Moment hierarchy for the spin-1/2 XYZ model in a field on the line graph of the dice lattice, J = (1, 1, 1, 1), η = 0.8, Δ = 0.2, h = 3

Spins 1/2 with Pauli matrices X, Y, Z sit on the infinite line graph of the dice lattice (a site on each of its bonds, with two sites joined if those bonds meet). Its 2D cell has six sites (A1 to A6), and A4(−1,1) is A4 shifted by (−1,1) cells. Each cell's 21 bonds form four symmetry classes:
class 1, J₁ = 1: A1–A4(−1,1), A1–A5(0,1), A2–A3(−1,1), A2–A6(−1,0), A3–A6(0,−1), A4–A5(1,0) (making triangles)
class 2, J₂ = 1: A1–A2, A1–A6, A2–A5, A3–A4, A3–A5, A4–A6 (making hexagons)
class 3, J₃ = 1: A1–A4, A1–A5, A2–A3, A2–A6, A3–A6, A4–A5 (making triangles)
class 4, J₄ = 1: A1–A3, A2–A4, A5–A6 (making dimers)
H = Σ J (XᵢXⱼ + η YᵢYⱼ + Δ ZᵢZⱼ) − h Σ Zᵢ counts each bond once, with η = 0.8, Δ = 0.2 and h = 3. Bound the ground-state energy per site, e.

Bounds and proved ranges are rounded outwards (lower ends down, upper ends up). Gaps and percentages come from the printed numbers.

Let x₁, x₂, x₃, x₄ be the means of ⟨XX⟩ over each class, y₁, y₂, y₃, y₄ those of ⟨YY⟩ over each class, z₁, z₂, z₃, z₄ those of ⟨ZZ⟩ over each class and m that of ⟨Z⟩ over the sites. Then e = x₁ + x₂ + x₃ + 0.5 x₄ + 0.8 y₁ + 0.8 y₂ + 0.8 y₃ + 0.4 y₄ + 0.2 z₁ + 0.2 z₂ + 0.2 z₃ + 0.1 z₄ − 3m. Let each bond take the field (3/7)|J| from each end. One bond splits into blocks with ZZ = −1 and 1, with levels −2, 1.6, 0.2 ± √(0.2² + (6/7)²). Term by term, e ≥ −(7/2) × 2 = −7.0000.

Any state bounds e from above. These repeat a unit along the given cell vectors, perhaps with commuting or disjoint gates on top, so that interval arithmetic can evaluate them on the infinite lattice.
optimized unit | repeated by | e ≤
six unentangled spins | (1,0) (0,1) | −2.3190
six spins with 21 commuting gates exp(−iθSᶻSᶻ), one a bond, in local axes | (1,0) (0,1) | −2.3230
two 12-site clusters | (2,−2) (1,1) | −2.3393
two 12-site clusters joined by eight 3-site gates | (2,−2) (1,1) | −2.3402

The matrix ⟨P†Q⟩ over any list of operators is positive semidefinite in every state. A ground state averaged over symmetries keeps its energy, so entries can be equated under translations and 12 point operations, and many vanish or coincide by spin symmetries and time reversal. Optimizing over the remaining entries, or moments, is a semidefinite program, whose dual certificate is verified in interval arithmetic. The list is centred on A1, with 1 included, and reach is the sum of an operator's sites' distances from the centre, in bonds. For example, with A1, A5(0,1), A2, A4 as sites 0 to 3, the matrix's real part includes
P \ Q | X₀ | X₁ | X₂ | iZ₀Y₂ | iZ₀Y₃
X₀ | 1 | x₁ | x₂ | y₂ | y₃
X₁ | x₁ | 1 | ⟨X₁X₂⟩ | 0 | 0
X₂ | x₂ | ⟨X₁X₂⟩ | 1 | −z₂ | 0
iZ₀Y₂ | y₂ | 0 | −z₂ | 1 | y₄
iZ₀Y₃ | y₃ | 0 | 0 | y₄ | 1

rung | operators added (how many) | moments | e ≥ | relative gap to −2.3402 | seconds
1 | X, Y, Z to reach 1 (24); H's own bond strings to reach 1 (21) | 71 | −2.3688 | 1.2% | <0.1
2 | X, Y, Z to reach 2 (78); H's own bond strings to reach 2 (54) | 509 | −2.3682 | 1.2% | 0.2
3 | other Pauli strings on bonds to reach 2 (108) | 941 | −2.3671 | 1.1% | 0.6
4 | H's own bond strings to reach 4 (204); other Pauli strings on bonds to reach 3 (228) | 3903 | −2.3533 | 0.56% | 23

Starting from rung 3's −2.3671, each group of operators is either dropped or extended by one shell, and the extensions' gains were used to choose rung 4:
operators | e ≥ if dropped | next reach (how many) | moments | e ≥ if extended
X, Y, Z | −2.3732 | 3 (159) | 1420 | −2.3661
H's own bond strings | −2.3678 | 3 (114) | 1895 | −2.3534
other Pauli strings on bonds | −2.3682 | 3 (228) | 2196 | −2.3533
Dropping X, Y, Z costs most, 0.0061 or 23% of that rung's gap.

Rung 4 raises the −7.0000 found by hand to −2.3533, with a separate certificate that isn't printed. So −2.3533 ≤ e ≤ −2.3402, which is 0.0212 to 0.0343 below the unentangled state's −2.3190. Minimizing and maximizing a mean under rung 3 and e ≤ −2.3402 bounds it too.
symmetry-averaged mean | rung 4, uncertified | best trial state | proved range
x₁ | −0.164 | −0.122 | −0.278 to −0.085
x₂ | −0.144 | −0.118 | −0.474 to 0.263
x₃ | −0.017 | −0.006 | not run
x₄ | −0.021 | −0.011 | not run
y₁ | −0.105 | −0.063 | not run
y₂ | −0.106 | −0.068 | not run
y₃ | 0.007 | 0.008 | not run
y₄ | 0.004 | 0.009 | not run
z₁ | 0.457 | 0.625 | not run
z₂ | 0.468 | 0.627 | not run
z₃ | 0.472 | 0.633 | not run
z₄ | 0.476 | 0.637 | not run
m | 0.728 | 0.812 | 0.487 to 0.840
XX on A1–A3(0,1) (2 steps) | 0.131 | not run | −0.519 to 0.520
XX on A1–A2(1,0) (2 steps) | 0.011 | not run | −0.302 to 0.305
XX on A1–A1(1,0) (3 steps) | 0.0003 | not run | −0.615 to 0.599
XX on A1–A3(1,0) (3 steps) | −0.011 | not run | not run
XX on A1–A3(1,1) (4 steps) | 0.011 | not run | not run

At other values of h, rung 3 and a state with commuting gates, its repeating unit and angles chosen afresh for each row, give these bounds, beside some of the rung's uncertified means:
h | e ≥ | e ≤ | relative gap | m | XX on A1–A3(0,1)
0 | −1.5298 | −1.1766 | 30% | 0.00 | 0.05
1 | −1.5923 | −1.2580 | 27% | 0.15 | 0.09
2 | −1.9026 | −1.6316 | 17% | 0.41 | 0.10
4 | −3.3078 | −3.3066 | 0.036% | 1.00 | 0.01
5 | −4.3062 | −4.3055 | 0.016% | 1.00 | 0.01
7 | −6.3044 | −6.3041 | 0.0048% | 1.00 | 0.003